Temple–Kato bounds from the top down for a quadratic-plus-quartic potential in two dimensions

A particle in two dimensions has H = −∇² + V with V = r⁴/10 + r²/4 (ħ²/2m = 1). E₀ < E₁ < … are its levels among radial states. Starting from a crude lower bound on E₂, enclose E₁ and then E₀.

Bounds are rounded outwards (lower ones down, upper ones up), and energy variances are rounded up. Gaps and percentages come from the rounded numbers as printed.

Here ∇²ψ = ψ″ + ψ′/r, with weight r.

The harmonic potential V₀ = r² has levels eₙ = 4n + 2. Since
  V − V₀ + 45/32 = r⁴/10 − 3r²/4 + 45/32 = (1/10)(r² − 15/4)² ≥ 0
min–max gives E₂ ≥ 10 − 45/32 = 275/32 > 17/2.

Write η for a state's mean energy and σ² for its variance. For χ = (r² − 1)φ with φ = e^(−r²/2), (H − 5)χ = (r⁶/10 − 17r⁴/20 + 7r²/4 − 1)φ. Averaging over the normalized φ², ⟨rⁿ⁺²⟩/⟨rⁿ⟩ = (n + 2)/2, so ⟨r²⟩ = 1, ⟨r⁴⟩ = 2, ⟨r⁶⟩ = 6, ⟨r⁸⟩ = 24, ⟨r¹⁰⟩ = 120 and ⟨r¹²⟩ = 720. Then
  ‖χ‖² = ⟨r⁴ − 2r² + 1⟩ = 2 − 2 + 1 = 1
  (χ, (H − 5)χ) = ⟨r⁸/10 − 19r⁶/20 + 13r⁴/5 − 11r²/4 + 1⟩ = 12/5 − 57/10 + 26/5 − 11/4 + 1 = 3/20
  ‖(H − 5)χ‖² = ⟨r¹²/100 − 17r¹⁰/100 + 429r⁸/400 − 127r⁶/40 + 381r⁴/80 − 7r²/2 + 1⟩ = 36/5 − 102/5 + 1287/50 − 381/20 + 381/40 − 7/2 + 1 = 103/200
so η₁ = 5 + 3/20 = 103/20 and σ₁² = 103/200 − (3/20)² = 197/400. As (H − E₁)(H − 17/2) ≥ 0, E₁ ≥ 103/20 − (197/400)/(17/2 − 103/20) = 1676/335 > 5.0029.

Now E₁ ≥ 5 serves in Temple's inequality for the lowest level. For ψ = φ = e^(−9r²/20), (H − 9/5)ψ = (r⁴/10 − 14r²/25)φ. Averaging over the normalized φ², ⟨rⁿ⁺²⟩/⟨rⁿ⟩ = 5(n + 2)/9, so ⟨r²⟩ = 10/9, ⟨r⁴⟩ = 200/81, ⟨r⁶⟩ = 2000/243 and ⟨r⁸⟩ = 80000/2187. Then
  (ψ, (H − 9/5)ψ) = ⟨r⁴/10 − 14r²/25⟩ = 20/81 − 28/45 = −152/405
  ‖(H − 9/5)ψ‖² = ⟨r⁸/100 − 14r⁶/125 + 196r⁴/625⟩ = 800/2187 − 224/243 + 1568/2025 = 11936/54675
so η = 9/5 − 152/405 = 577/405 and σ² = 11936/54675 − (152/405)² < 0.0775. Thus E₀ ≥ 577/405 − 0.0775/(5 − 577/405) > 1.4030.

Since E₀ ≤ 577/405, also (H − 577/405)(H − E₁) ≥ 0, and χ gives Kato's E₁ ≤ 103/20 + (197/400)/(103/20 − 577/405) < 5.2823.

So 1.4030 ≤ E₀ ≤ 1.4247, a gap of 1.5% of the zero-point energy. Numerically (uncertified) E₀ ≈ 1.41205. On the same scale the lower bound misses it by 0.64%, and the upper by 0.90%. The interval 5.0029 ≤ E₁ ≤ 5.2823, around the numerical 5.14819, is 7.5% of the numerical spacing.